Where are the electrons of Cu⁶⁺?

Cu⁶⁺ (vanadium-like copper) has 23 electrons and a fixed nucleus, with H = Σᵢ(−½∇ᵢ² − 29/rᵢ) + W (continuum, nonrelativistic, atomic units), where W sums 1/rᵢⱼ over 253 pairs. Let n count the electrons within R of the nucleus. Bound ⟨n⟩ in an exact ground state, of energy E, for R = 0.075, 0.33 and 1.2 bohr.

Bounds are rounded outwards (lower ones down, upper ones up). The gap and percentages come from the printed numbers.

The Hartree–Fock determinant [Ar] 3d⁵ ⁶S gives E ≤ −1628.1. So for any number t, a lower bound L on H + tn gives, in the ground state, t⟨n⟩ ≥ L − E ≥ L + 1628.1. Smearing the 23 electrons to Gaussians of width s lowers their repulsion, and their difference from a screening charge (charges q shaped like exp(−r²/a²)) has a positive Coulomb energy. Dropping that square gives Onsager's inequality W ≥ Σᵢu(rᵢ) − D, with u(r) = maxₛ[Σq erf(r/√(a² + s²))/r − 1/(√(2π)s)] and D = ΣΣqq′/√(π(a² + a′²)). That leaves independent electrons, whose lowest levels we add up. At t = 0, (q, a) = (2.1, 0.057), (7, 0.18), (13.6, 0.6) gives D ≤ 575.26 (the unrounded sum of self-energies near 30.9, 109, 123 and cross terms near 87.9, 53.5, 171). At a few radii, with one term for each Gaussian and the smeared electron's self-energy last, adding the terms as rounded:

r | best s | u(r) | screened charge 29 − ru
0.05 | 0.042 | 28.6 + 41.7 + 25.5 − 9.5 = 86.3 | 24.7
0.1 | 0.059 | 19.2 + 38.1 + 25.2 − 6.8 = 75.7 | 21.4
0.2 | 0.094 | 10.4 + 29.3 + 24.4 − 4.2 = 59.9 | 17.0
0.5 | 0.20 | 4.20 + 13.88 + 20.03 − 1.99 = 36.12 | 10.9
1 | 0.39 | 2.10 + 6.99 + 12.95 − 1.02 = 21.02 | 8.0
2 | 0.91 | 1.05 + 3.49 + 6.74 − 0.44 = 10.84 | 7.3

Lower bounds on the filled levels of −½∇² − 29/r + u are 1s² −334.97, 2s² −45.94, 2p⁶ −41.59, 3s² −9.74, 3p⁶ −8.27, 3d⁵ −5.65, so E ≥ −1108.71 − 575.26 ≥ −1684.0. That gap, 55.9 or 3.4% of the upper bound's size, gets divided by t, so t can't be small, while a large t distorts the atom.

The term tn is a barrier of radius R for t > 0, which bounds the count from below, and a well for t < 0, which bounds it from above. The screening is refitted each time. The table has the best t tried from a round series, and, if that gives information, a smaller and a larger one.

R | t | L | count
0.075 | 100 | −1493.6 | ≥ 1.3
0.075 | 200 | −1326.6 | ≥ 1.5
0.075 | 500 | −1031.1 | ≥ 1.1
0.075 | −100 | −1899.6 | ≤ 2.8
0.075 | −200 | −2149.6 | ≤ 2.7
0.075 | −500 | −3255.4 | ≤ 3.3
0.33 | 20 | −1490.5 | ≥ 6.8
0.33 | 50 | −1249.8 | ≥ 7.5
0.33 | 100 | −1071.9 | ≥ 5.5
0.33 | −15 | −1843.0 | ≤ 14.4
0.33 | −30 | −2024.7 | ≤ 13.3
0.33 | −70 | −2674.5 | ≤ 15.0
1.2 | 5 | −1576.7 | ≥ 10.2
1.2 | 10 | −1487.9 | ≥ 14.0
1.2 | 20 | −1365.0 | ≥ 13.1
1.2 | −300 | −8576.6 | ≤ 23.2 (no information)

For the barrier of height 200 and radius 0.075, (q, a) = (1.8, 0.067), (7.5, 0.2), (13.6, 0.63) gives D ≤ 538.57 and, per electron, the lower bounds 1s² −198.49, 2p⁶ −37.63, 2s² −36.97, 3s² −8.30, 3p⁶ −7.55, 3d⁵ −5.88, so H + tn ≥ −788.00 − 538.57 ≥ −1326.6. Hence ⟨n⟩ ≥ (−1326.6 + 1628.1)/200 ≥ 1.5.

For the well of depth 200 and radius 0.075, (q, a) = (2.6, 0.053), (6.5, 0.15), (13.6, 0.57) gives D ≤ 651.51 and, per electron, the lower bounds 1s² −490.03, 2p⁶ −52.59, 2s² −49.30, 3s² −10.08, 3p⁶ −9.71, 3d⁵ −5.08, so H + tn ≥ −1498.02 − 651.51 ≥ −2149.6. Hence ⟨n⟩ ≤ (−2149.6 + 1628.1)/(−200) ≤ 2.7.

Taking the best rows, and that the count lies between 0 and 23:

R | subshells with ⟨r⟩ < R | determinant's count | certified count | enclosed charge 29 − ⟨n⟩
0.075 | 1s | 2.0 | 1.5 to 2.7 | 26.3 to 27.5
0.33 | 1s 2s 2p | 9.9 | 7.5 to 13.3 | 15.7 to 21.5
1.2 | 1s 2s 2p 3s 3p 3d | 22.2 | 14.0 to 23.0 | 6.0 to 15.0

The intervals span 60%, 59% and 41% of the determinant's counts. On average at most 9.0 electrons lie beyond 1.2 bohr.